Young-diagram inequalities for an SU(3) strip with four sites, one pentagon and one pendant site per cell

For each n ∈ ℤ, the sites aₙ, bₙ, cₙ and dₙ have three states (colours), P swaps two sites, and

H = Σₙ [P(aₙ, bₙ) + P(aₙ, dₙ) + P(bₙ, cₙ) + P(bₙ, aₙ₊₁) + P(dₙ, bₙ₊₁)].

Bound the ground-state energy per cell, e, in exact rationals.

Bounds and percentage ranges are rounded outwards (lower ends down, upper ends up), but values after ≈ are rounded to the nearest. The gap and percentages come from the printed bounds.

Averaged over n, let x = ⟨P(aₙ, bₙ)⟩, y = ⟨P(aₙ, dₙ)⟩, z = ⟨P(bₙ, cₙ)⟩, u = ⟨P(bₙ, aₙ₊₁)⟩ and v = ⟨P(dₙ, bₙ₊₁)⟩, so that e = x + y + z + u + v. A block here is two groups of sites, with one coupling inside each and one between them. The sum P(A) of all swaps in a group equals Σ(column − row) over the boxes of its Young diagram, which has at most three rows and is written by row lengths. The swaps across are P(A; B) = P(A ∪ B) − P(A) − P(B), and α⊗β → γ gives the diagrams of A, B and A ∪ B. A block's lowest level is a linear inequality on the means, and a linear program combines these.

Single bonds give x ≥ −1, y ≥ −1, z ≥ −1, u ≥ −1 and v ≥ −1, so e ≥ −1 − 1 − 1 − 1 − 1 = −5. Such blocks of three gain nothing in x, y, z, u and v alone.

Blocks of four sites:
- P(b₁, b₂, d₂; a₂) is least for [21]⊗[1] → [211], at −2 − 0 = −2, so x + y + u ≥ −2 (the last optimum had −3).
- P(d₁, a₂, c₂; b₂) is least for [21]⊗[1] → [211], at −2 − 0 = −2, so x + z + v ≥ −2 (was −3).
- P(d₁, c₂, a₃; b₂) is least for [21]⊗[1] → [211], at −2 − 0 = −2, so z + u + v ≥ −2 (was −3).
Then e = (1/2)(x + y + u) + (1/2)(x + z + v) + (1/2)y + (1/2)(z + u + v) ≥ −1 − 1 − 1/2 − 1 = −7/2 = −3.5. An optimal point is x = −1/2, y = −1, z = −1, u = −1/2, v = −1/2.

Blocks of five sites:
- P(d₁, a₂, c₂, a₃; b₂) is least for [22]⊗[1] → [221], at −2 − 0 = −2, tied with [31]⊗[1] → [311], so x + z + u + v ≥ −2 (was −5/2).
Then e = (x + z + u + v) + y ≥ −2 − 1 = −3. An optimal point is x = −1, y = −1, z = 0, u = 0, v = −1. Such blocks of six gain nothing in x, y, z, u and v alone.

All two-group blocks of up to six among seven consecutive sites (ordered a₁, b₁, c₁, d₁, a₂, …), with 24 unknowns, stay at −3.

From above, take products of antisymmetrized blocks. A swap is −1 inside one, and between blocks its mean is the chance of equal colours. Periods of 1, 2 and 3 cells were searched.
- Single sites, repeated every cell: give colour 1 to a₁, c₁, colour 2 to b₁ and colour 3 to d₁. Then x = 0, y = 0, z = 0, u = 0 and v = 0, so e ≤ 0.
- Pairs, repeated every cell: antisymmetrize a₁d₁ in colours {1, 2} and b₁c₁ in colours {1, 3}. Then x = 1/4, y = −1, z = −1, u = 1/4 and v = 1/4, so e ≤ −5/4 = −1.25.
- Up to three sites, repeated every two cells: antisymmetrize a₁b₁c₁ in a singlet, d₁b₂c₂ in a singlet and a₂d₂ in colours {1, 2}. Then x = (−1 + 1/3)/2 = −1/3, y = (1/3 − 1)/2 = −1/3, z = −1, u = 1/3 and v = (−1 + 1/3)/2 = −1/3, so e ≤ −5/3 ≈ −1.6667.

Numerically, weighted clusters of 9 sites certify e ≥ −2.761 (0.4 s for the best cluster tried), and a matrix-product state of bond dimension 32 certifies e ≤ −2.440 (3 s). The gap between the rational bounds −3 and −5/3 is 4/3, about 32% of the best upper bound's depth below the infinite-temperature energy of 5/3. By the numerical bounds, the rational lower bound's own error is 17 to 42% of that gap.

The matrix-product state has x = −0.322, y = −0.759, z = −0.693, u = −0.231 and v = −0.435 (uncertified).

With coupling J on the v bonds, e = x + y + z + u + Jv. The inequalities above give:

J | optimal x, y, z, u, v | e ≥
0 to 1 | −1, −1, −1, 0, 0 | −3
1 to 4 | −1, −1, 0, 0, −1 | −2 − J